The size of the ground state of a potential that changes its power, from energies alone

In the continuum in three dimensions, H = −∇² + V(r) (ħ = 1, mass ½), with V(r) = 4r⁴/(1 + r²). Without its wavefunction, bound the ground state's kinetic energy ⟨T⟩, ⟨r²⟩, ⟨1/r⟩, the density at the origin, and the polarizability α, defined by the second-order shift −½αF² under a potential Fz. Each gap is relative to the middle of its interval.

Bounds are rounded outwards (lower ones down, upper ones up), and the least transition energy Δ is rounded down. Gaps and other percentages come from the printed numbers.

Validated node counts give 4.455349 < E < 4.45535 for the ground state, and put the lowest p level above 7.933798. So every dipole transition costs at least Δ = 3.47844. The Thomas–Reiche–Kuhn sum Σ(Eₙ − E)|⟨n|z|0⟩|² = 1 then gives ⟨r²⟩ ≤ 3/Δ ≤ 0.86246 and ⟨T⟩ ≥ 3Δ/4 ≥ 2.6088 (Bertlmann–Martin).

For any f, the ground-state energy E(δ) of H + δf is concave in δ, with slope ⟨f⟩ at 0. So ⟨f⟩ lies between (E(δ) − E)/δ and (E − E(−δ))/δ, which need only lower bounds on E(±δ) and the upper bound on E. A numerical wavefunction was used to choose the size of δ, but any δ gives valid bounds.

For f = T, which changes the mass:
δ | E(δ) above | lower | E(−δ) above | upper | gap
0.1 | 4.7114 | 2.56 | 4.1876 | 2.68 | 4.6%
0.02 | 4.507447 | 2.604 | 4.402791 | 2.628 | 0.92%
0.004 | 4.465805 | 2.6137 | 4.444874 | 2.6190 | 0.20%

For f = r²:
δ | E(δ) above | lower | E(−δ) above | upper | gap
0.5 | 4.87154 | 0.832 | 4.00767 | 0.896 | 7.4%
0.1 | 4.54090 | 0.855 | 4.36854 | 0.869 | 1.6%
0.02 | 4.472558 | 0.8604 | 4.438089 | 0.8631 | 0.31%

For f = 1/r:
δ | E(δ) above | lower | E(−δ) above | upper | gap
0.2 | 4.74636 | 1.455 | 4.15858 | 1.484 | 2.0%
0.04 | 4.514002 | 1.4663 | 4.396465 | 1.4722 | 0.40%
0.008 | 4.467098 | 1.4685 | 4.443590 | 1.4700 | 0.10%

For f = V′ = 8r³(2 + r²)/(1 + r²)²:
δ | E(δ) above | lower | E(−δ) above | upper | gap
0.05 | 4.69127 | 4.71 | 4.21261 | 4.86 | 3.1%
0.01 | 4.503067 | 4.771 | 4.407358 | 4.800 | 0.61%
0.002 | 4.464914 | 4.7820 | 4.445773 | 4.7885 | 0.14%

From ⟨T⟩ ≤ 2.619, Heisenberg's inequality gives ⟨r²⟩ ≥ 2.25/⟨T⟩ ≥ 0.85910, and its Coulomb version gives ⟨1/r⟩ ≤ √⟨T⟩ ≤ 1.6184. The first is exact for a Gaussian and the second for an exponential. At the uncertified true values, ⟨T⟩ ≈ 2.6163, ⟨r²⟩ ≈ 0.86172 and ⟨1/r⟩ ≈ 1.4692, these two inequalities miss by 0.20% and 10%, while the sum rule misses ⟨r²⟩ by 0.086% and ⟨T⟩ by 0.29%.

Altogether 0.8604 ≤ ⟨r²⟩ ≤ 0.86246. Since α = 2Σ|⟨n|z|0⟩|²/(Eₙ − E), Cauchy–Schwarz with the sum rule gives α ≥ ⟨r²⟩²/4.5 ≥ 0.16450 (Kirkwood), and replacing each denominator by Δ gives α ≤ 2⟨r²⟩/(3Δ) ≤ 0.16530. By Schwinger's identity, |ψ(0)|² = ⟨V′⟩/(4π) is between 0.38053 and 0.38106.

The same steps for other parameters, each with its own small δ:
- V = 0.5r⁴/(1 + r²) has Δ = 1.348 and 1.011 ≤ ⟨T⟩ ≤ 1.013, so 2.221 ≤ ⟨r²⟩ ≤ 2.226, which miss the uncertified 2.2250 by 0.18% and 0.045%. Concavity gives ⟨r²⟩ ≥ 2.222, so 1.09 ≤ α ≤ 1.11.
- V = 30r⁴/(1 + r²) has Δ = 8.1019 and 6.076 ≤ ⟨T⟩ ≤ 6.125, so 0.3673 ≤ ⟨r²⟩ ≤ 0.3703, which miss the uncertified 0.36952 by 0.60% and 0.21%. Concavity gives ⟨r²⟩ ≥ 0.3691, so 0.0302 ≤ α ≤ 0.0305.